How strongly can electrons and light ions of charge 2 bind?

Electrons of charge −1 and mass 1 neutralize ions of charge 2 and principal masses 0.5, 0.5 and 5, in three dimensions, with Coulomb forces, in Hartree units. Both are fermions, whose numbers of flavours (spins and valleys, electrons first) are (2, 2), (4, 8), (6, 1), (8, 8) or (12, 1). We bound e, the least energy per ion over all numbers of particles.

The ratios of lower to upper bounds come from the printed numbers, and are rounded up.

Freeze one species, and let the other, with ν flavours and density ρ, move among them. By the Lieb–Thirring inequality its kinetic energy is at least K∫ρ^(5/3), with K = 0.3(6π²/(1.456ν))^(2/3)/m, where the geometric mean mass m is 1 for electrons and 1.078 for ions. Each step is rounded to the safe side.

Baxter's inequality bounds the whole Coulomb energy by −pΣ1/Dᵢ, Dᵢ being a moving particle's distance to the nearest frozen one, and p = 5 for electrons or 8 for ions. Add and subtract μ for each moving particle. Minimizing over ρ, the well (p/r − μ)₊ around each frozen particle costs at most w/√μ, with w = (π²/2)(0.6/K)^(3/2)p³. So e ≥ −2μ − w/√μ for electrons, and −μ − 2w/√μ for ions.

Flavours | (2, 2) | (4, 8) | (6, 1) | (8, 8) | (12, 1)
electrons move: K | 2.235 | 1.408 | 1.074 | 0.8869 | 0.6769
w | 85.81 | 171.6 | 257.6 | 343.3 | 514.8
best μ | 7.72 | 12.3 | 16.1 | 19.5 | 25.5
e ≥ | −46.4 | −73.6 | −96.4 | −117 | −153
ions move: K | 2.073 | 0.8228 | 3.291 | 0.8228 | 3.291
w | 393.5 | 1574 | 196.7 | 1574 | 196.7
best μ | 53.7 | 135 | 33.8 | 135 | 33.8
e ≥ | −162 | −406 | −102 | −406 | −102

Thomas–Fermi theory keeps the screening. By Teller's theorem its molecules lie above their separate atoms. For an atom of charge z, any screened potential zχ(br)/r with χ(0) = 1 gives E ≥ −1.6π(0.6/K)^(3/2)z^(5/2)I/√b − z²bJ/2, with I = ∫χ^(5/2)dy/√y and J = ∫χ′²dy. The best b turns that into −cz^(7/3)/K.

χ(y) | I, a Beta function | J | c ≤
(1 − y)³, cut at 1 | B(1/2, 17/2) = 0.6169 | 9/5 | 2.329
(1 − y)⁶, cut at 1 | B(1/2, 16) = 0.4466 | 36/11 | 2.291
(1 + y)^(−7/2) | B(1/2, 33/4) = 0.6265 | 49/32 | 2.229
(1 + y)^(−4) | B(1/2, 19/2) = 0.5827 | 16/9 | 2.232

By the Lieb–Oxford inequality, exchange and correlation gain at most 1.64∫ρ^(4/3). A share x of the kinetic energy caps that at 1.64²/(4xK) for each moving particle (all for unit charge; moving ions have z = 1/2, and 16 times the energy). So e ≥ −a/(1 − x) − s/x, which at best is −(√a + √s)², with the atoms' a = 11.24/K and s = 1.3448/K for electrons, and 14.16/K and 10.7584/K for ions. Finally, split H = (T₁ + θV) + (T₂ + (1 − θ)V) to use both kinetic energies. Bounds −A and −B go with the coupling's square, so e ≥ −θ²A − (1 − θ)²B, or −AB/(A + B) at best.

Flavours | (2, 2) | (4, 8) | (6, 1) | (8, 8) | (12, 1)
electrons move: a | 5.030 | 7.983 | 10.47 | 12.68 | 16.61
s | 0.6018 | 0.9552 | 1.253 | 1.517 | 1.987
e ≥ | −9.12 | −14.5 | −19.0 | −23.0 | −30.1
ions move: a | 6.831 | 17.21 | 4.303 | 17.21 | 4.303
s | 5.190 | 13.08 | 3.270 | 13.08 | 3.270
e ≥ | −24.0 | −60.3 | −15.1 | −60.3 | −15.1
electrons' θ, by Teller | 0.72 | 0.81 | 0.44 | 0.72 | 0.33
e ≥, both, by Baxter | −36.1 | −62.4 | −49.6 | −90.9 | −61.2
e ≥, both, by Teller | −6.61 | −11.7 | −8.42 | −16.7 | −10.1

From above, distant atoms with two electrons in one spherical 1s orbital and the direction-averaged reduced mass 5/12 give e ≤ −1.186. Fermi seas at ion density n give tn^(2/3) − un^(1/3), or −u²/(4t) at best.

Flavours | (2, 2) | (4, 8) | (6, 1) | (8, 8) | (12, 1)
t, kinetic | 11.79 | 6.801 | 8.614 | 4.676 | 6.992
u, exchange | 4.510 | 3.146 | 4.629 | 2.841 | 4.362
e ≤, seas | −0.431 | −0.363 | −0.621 | −0.431 | −0.680
best lower/best upper | 5.58 | 9.87 | 7.10 | 14.1 | 8.52

So the matter is stable, and its binding is known to within a factor that runs from 5.58 to 14.1.